A moment bootstrap for the extended Hubbard model on the simple hexagonal lattice at n = 7/6

Spin-½ electrons move on an infinite three-dimensional lattice. The bond vectors, in the lattice basis, are of two types:
  α: (1,0,0), (0,1,0), (1,1,0), with t = 1, V = 1
  β (between layers): (0,0,1), with t = 0.5, V = 0.5
Each site has eight bonds.

  H = Σ_bonds [−t T_ij + V n_i n_j] + Σ_sites U d_i,

with T_ij = Σ_σ (c†_iσ c_jσ + h.c.), n_i = n_i↑ + n_i↓ and d_i = n_i↑ n_i↓. Here U = 2. There are n = 7/6 electrons per site, and e is the ground-state energy per site. Which families of operators raise the lower bound on e most?

Bounds on e are rounded outwards (lower ones down, upper ones up). Gaps and percentages come from the rounded bounds.

For any operators O_a, the matrix ⟨O_a† O_b⟩ is positive semidefinite. The expectation values (moments) of a ground state averaged over the symmetries of H obey this. So the least energy of all symmetric moments that do, and that have the given density, is a lower bound, which a sum of squares certifies. Sites are named by position, so 100 is the site at (1,0,0). The equation of motion
  [c↑(111), H] = −[c↑(001) + c↑(011) + c↑(101) + c↑(121) + c↑(211) + c↑(221)] − 0.5 [c↑(110) + c↑(112)] + 2 n↓(111) c↑(111) + [n(001) + n(011) + n(101) + n(121) + n(211) + n(221)] c↑(111) + 0.5 [n(110) + n(112)] c↑(111)
suggests which O to try.

Positive density matrices on single bonds, kept throughout, give e ≥ −1.7405. At that optimum the amplitudes g = ⟨c†_i↑ c_j↑⟩ around a site have Σg² = 8 × 0.4115² ≈ 1.355, above Pauli's limit ⟨n↑⟩(1 − ⟨n↑⟩) = 0.583 × 0.417 ≈ 0.243. Operators are taken from windows: those of radius 0 to 2, counted in bonds, around the site 000 hold 1, 9 and 35 sites. Taking as O every c_i and c†_i in the largest window gives 1.2844. That optimum has Σg² = 6 × 0.150² + 2 × 0.133² ≈ 0.170. The site is empty, spin up, spin down or doubly occupied with probabilities 0.330, 0.0865, 0.0865 and 0.497, for which Cauchy–Schwarz allows 0.0865(√0.330 + √0.497)² ≈ 0.142, so no state has these moments. Adding b_iσ = (2n_i,−σ − 1)c_iσ gives 1.7154. With windows of radius 0, 1 and 2 this bound is −1.7405, 1.3826 and 1.7154.

Upper bounds come from trial states. Uncorrelated sites, filled at random so as to minimize just the on-site terms, have energy 367/72. A Hartree–Fock state in a tripled cell (densities that differ by up to 1.12 on equivalent sites) gives e ≤ 3.4100. Separate rods holding 7/12 of the bonds, in matrix-product states of bond dimension 50, give e ≤ 3.7441. A gap is the distance from a lower bound to 3.4100, relative to the energy 367/72 − 3.4100 ≈ 1.6872 gained over the uncorrelated sites.

Each round now tries every remaining family and keeps the best. One-site operators fill the window of radius 2, and the others that of radius 1, which has 14 bonds. Here a pair i, j is a bond; a triple i, j, k is any three connected sites; l is two bonds from i; ñ_i = n_i − 1; S is the spin. Adjoints and all spin components are included. The 4-site ρ is the density matrix of the sites 000 001 010 110. A ground state also has ⟨[H, O]⟩ = 0, which is tried for number-conserving O of low degree whose equation needs no new moments. Each entry is the rise of the rounded lower bound, in percent of the distance 1.6946 from 1.7154 to the upper bound, and 0 stands for anything under 0.05.
family | new moments at first | round 1 | round 2 | round 3 | round 4 | round 5 | round 6
{n_i, n_i², S_i, c†_i c_j} | 172 | 48.5 | 6.9 | 0.8 | kept | kept | kept
{c_i c_i, c_i c_j} | 60 | 12.4 | 0 | 0 | 0.4 | 0 | 0
ñ_i c_j | 112 | 63.7 | kept | kept | kept | kept | kept
S_i c_j | 124 | 1.3 | 2.8 | 0.6 | 0.7 | kept | kept
c†_i c_j c_j | 112 | 0.3 | 0.6 | 0.1 | 0.1 | 0.4 | kept
S_i S_j | 22 | 0 | 0 | 0 | 0 | 0 | 0
ñ_i b_j | 112 | 43.2 | 0.6 | 0.3 | 0.2 | 0.1 | 0.2
c_i c_j c_k | 290 | 22.8 | 0 | 0 | 0 | 0 | 0
c_i c_l | 47 | 0 | 0 | 0 | 0 | 0 | 0
ñ_i c_l | 198 | 7.0 | 9.1 | kept | kept | kept | kept
4-site ρ | 463 | 47.4 | 1.8 | 0.4 | 0.1 | 0 | 0.1
⟨[H, O]⟩ = 0 | 0 | no equations | no equations | no equations | 0.2 | 0.1 | 0
Once ñ_i c_j is in, the gain from S_i c_j grows from 1.3% to 2.8%. Most of what 4-site ρ offered in round 1 is also supplied by ñ_i c_j. Most of what ñ_i b_j offered in round 1 is also supplied by ñ_i c_j.

In the ladder each row adds to those above it. The last columns are some uncertified means at one optimum. Sums and limits use their unrounded values.
added | moments | largest matrix | seconds for this solve alone | lower bound | gap | d_i | T_ij on α | n_i n_j on α | T_ij on β | n_i n_j on β | Σg² | its Cauchy–Schwarz limit
bonds only | 18 | 4 | <0.1 | −1.7405 | 305% | 0.363 | 1.646 | 0.941 | 1.646 | 0.941 | 1.355 | 0.241
c_i | 37 | 35 | <0.1 | 1.2844 | 126% | 0.497 | 0.600 | 0.673 | 0.532 | 0.673 | 0.170 | 0.142
b_i | 75 | 70 | 0.1 | 1.7154 | 100% | 0.466 | 0.523 | 0.735 | 0.444 | 0.735 | 0.127 | 0.178
ñ_i c_j | 187 | 98 | 0.4 | 2.7949 | 36% | 0.401 | 0.533 | 1.118 | 0.459 | 0.934 | 0.133 | 0.228
ñ_i c_l | 381 | 142 | 2 | 2.9496 | 27% | 0.396 | 0.524 | 1.149 | 0.432 | 1.001 | 0.126 | 0.230
{n_i, n_i², S_i, c†_i c_j} | 515 | 142 | 2 | 2.9639 | 26% | 0.394 | 0.522 | 1.153 | 0.454 | 1.018 | 0.128 | 0.231
S_i c_j | 688 | 170 | 4 | 2.9765 | 26% | 0.391 | 0.526 | 1.161 | 0.461 | 1.039 | 0.130 | 0.232
c†_i c_j c_j | 878 | 198 | 7 | 2.9829 | 25% | 0.394 | 0.525 | 1.161 | 0.461 | 1.041 | 0.130 | 0.231
ñ_i b_j | 1095 | 226 | 10 | 2.9859 | 25% | 0.392 | 0.527 | 1.163 | 0.460 | 1.047 | 0.131 | 0.232
all the others at once | 1713 | 226 | 19 | 2.9876 | 25% | 0.393 | 0.527 | 1.164 | 0.462 | 1.047 | 0.131 | 0.231
A spin with eight neighbours has Σ_j S_i·S_j ≥ −2.5. In the row 'bonds only', a site holds a spin with probability 0.441, which allows −1.103, yet the sum is −1.648. The later rows respect this to 0.01.

From the bound 2.9859 after round 6, leaving out c_i costs 0.3858; ñ_i c_j costs 0.1613; ñ_i c_l costs 0.0240; {n_i, n_i², S_i, c†_i c_j} costs 0.0194; S_i c_j costs 0.0159; b_i costs 0.0132; c†_i c_j c_j costs 0.0079; ñ_i b_j costs 0.0030.

The gap 0.4224 of the best bound splits among the terms of H by the difference of their uncertified means:
term | coefficient per site | mean in the bound | in the best trial state | part of the gap
d_i | 2 | 0.3932 | 0.4098 | 0.033
T_ij on α bonds | −3 | 0.5273 | 0.4775 | 0.149
n_i n_j on α bonds | 3 | 1.1636 | 1.1918 | 0.085
T_ij on β bonds | −0.5 | 0.4623 | 0.3147 | 0.074
n_i n_j on β bonds | 0.5 | 1.0469 | 1.2095 | 0.081

Result: 2.9876 ≤ e ≤ 3.4100, a gap of 25%.